Certified correlations of the spin-½ Heisenberg chain of linked isosceles triangles

Each cell n ∈ ℤ has spins aₙ, bₙ and cₙ of length ½ (ħ = 1), and

H = Σₙ [aₙ·bₙ + bₙ·cₙ + 0.25 aₙ·cₙ + 0.75 cₙ·aₙ₊₁].

Bound the mean of O = aₙ·cₙ, averaged over n, in every ground state, and then other correlations.

Bounds, including those on probabilities, are rounded outwards (lower ones down, upper ones up). Widths and probabilities come from the printed bounds.

The spectrum of O runs from −0.75 to 0.25. A matrix-product state of bond dimension χ = 48 has energy at most U = −1.1757 per cell. A ground state of H is a trial state for H + tΣₙO, so if that operator's energy is at least L(t), then t⟨O⟩ ≥ L(t) − U.

For t = 0.5, that operator is the sum of the translates of

K = 0.7 a₁·b₁ + 0.3 a₂·b₂ + b₁·c₁ + 0.75 a₁·c₁ + 0.75 c₁·a₂.

The sectors of K begin at −1.149 for total spin ½, −0.825 for 3/2 and 0.875 for 5/2. So ⟨O⟩ ≥ (−1.149 + 1.1757)/0.5 ≥ 0.053.

Averaged over translations, any state's density matrix on the consecutive sites a₁, b₁, c₁, a₂, b₂, c₂, a₃, b₃, c₃, a₄, b₄ (written a₁…b₄) has equal marginals on its first and last eight spins. Minimizing the energy over all such matrices, at round values of t picked with hindsight from the optimization below, gives:

t | L(t) | ⟨O⟩
−2 | −1.644 | ≤ 0.235
−1 | −1.407 | ≤ 0.232
−0.5 | −1.294 | ≤ 0.237
0.2 | −1.1533 | ≥ 0.112
0.5 | −1.109 | ≥ 0.133
1 | −1.104 | ≥ 0.071

With t optimized for each side, and shown rounded, the interval closes as follows. Each row rests on separate certificates, which are not printed. At infinite t, H drops out, which leaves a bound on O alone, such as an end of its spectrum. Widths are fractions of the operator's spectral range.

best cluster tried of each length, by L(0) | L(0) | best t (lower, upper) | ⟨O⟩ | width | time
a₁…a₂ | −1.400 | 1.0, −∞ | −0.156 to 0.25 | 41% | 0.04 s
a₁…b₂ | −1.235 | 0.6267, −∞ | 0.070 to 0.25 | 18% | 0.04 s
a₁…c₂ | −1.235 | 0.6267, −∞ | 0.070 to 0.25 | 18% | 0.08 s
a₁…a₃ | −1.208 | 0.57, −2.8 | 0.103 to 0.246 | 14% | 0.1 s
c₁…a₄ | −1.208 | 0.57, −2.7 | 0.104 to 0.245 | 14% | 0.2 s
a₁…c₃ | −1.196 | 0.487, −1.306 | 0.122 to 0.234 | 11% | 0.3 s
a₁…a₄ | −1.196 | 0.49, −1.28 | 0.126 to 0.234 | 11% | 0.8 s
a₁…b₄ | −1.190 | 0.427, −1.0 | 0.135 to 0.232 | 9.7% | 3 s

Without any U, a₁…b₄ allows −0.75 to 0.25; with U = −0.62499 (χ = 1), −0.455 to 0.25; with U = −1.137 (χ = 2), 0.066 to 0.249; with U = −1.1705 (χ = 4), 0.123 to 0.236.

The same method bounds other means. The last two columns, from the density matrix that gives L(0) and from the trial state, are uncertified.

operator | spectral range | proved on a₁…b₄ | width | at L(0) | trial state
aₙ·bₙ | 1 | −0.536 to −0.378 | 16% | −0.459 | −0.455
aₙ·cₙ | 1 | 0.135 to 0.232 | 9.7% | 0.193 | 0.187
cₙ·aₙ₊₁ | 1 | −0.499 to −0.348 | 15% | −0.426 | −0.417
bₙ·aₙ₊₁ | 1 | 0.116 to 0.219 | 10% | 0.175 | 0.169
aₙ·aₙ₊₁ | 1 | −0.253 to −0.076 | 18% | −0.165 | −0.148
bₙ·bₙ₊₁ | 1 | −0.215 to −0.061 | 15% | −0.138 | −0.125
aₙ·bₙ₊₁ | 1 | 0.051 to 0.162 | 11% | 0.111 | 0.094
cₙ·aₙ₊₂ | 1 | 0.053 to 0.166 | 11% | 0.115 | 0.098
aₙ·cₙ₊₁ | 1 | −0.217 to −0.030 | 19% | −0.123 | −0.093

These averages over n have consequences. The spins aₙ and bₙ are entangled for at least some n, as −0.378 < −0.25, the limit for separable states, and form a singlet with mean probability 62.8 to 78.6%. The term 0.25 aₙ·cₙ has a positive mean energy, at least 0.033. The spins cₙ and aₙ₊₁ are entangled for at least some n, as −0.348 < −0.25, and form a singlet with mean probability 59.8 to 74.9%.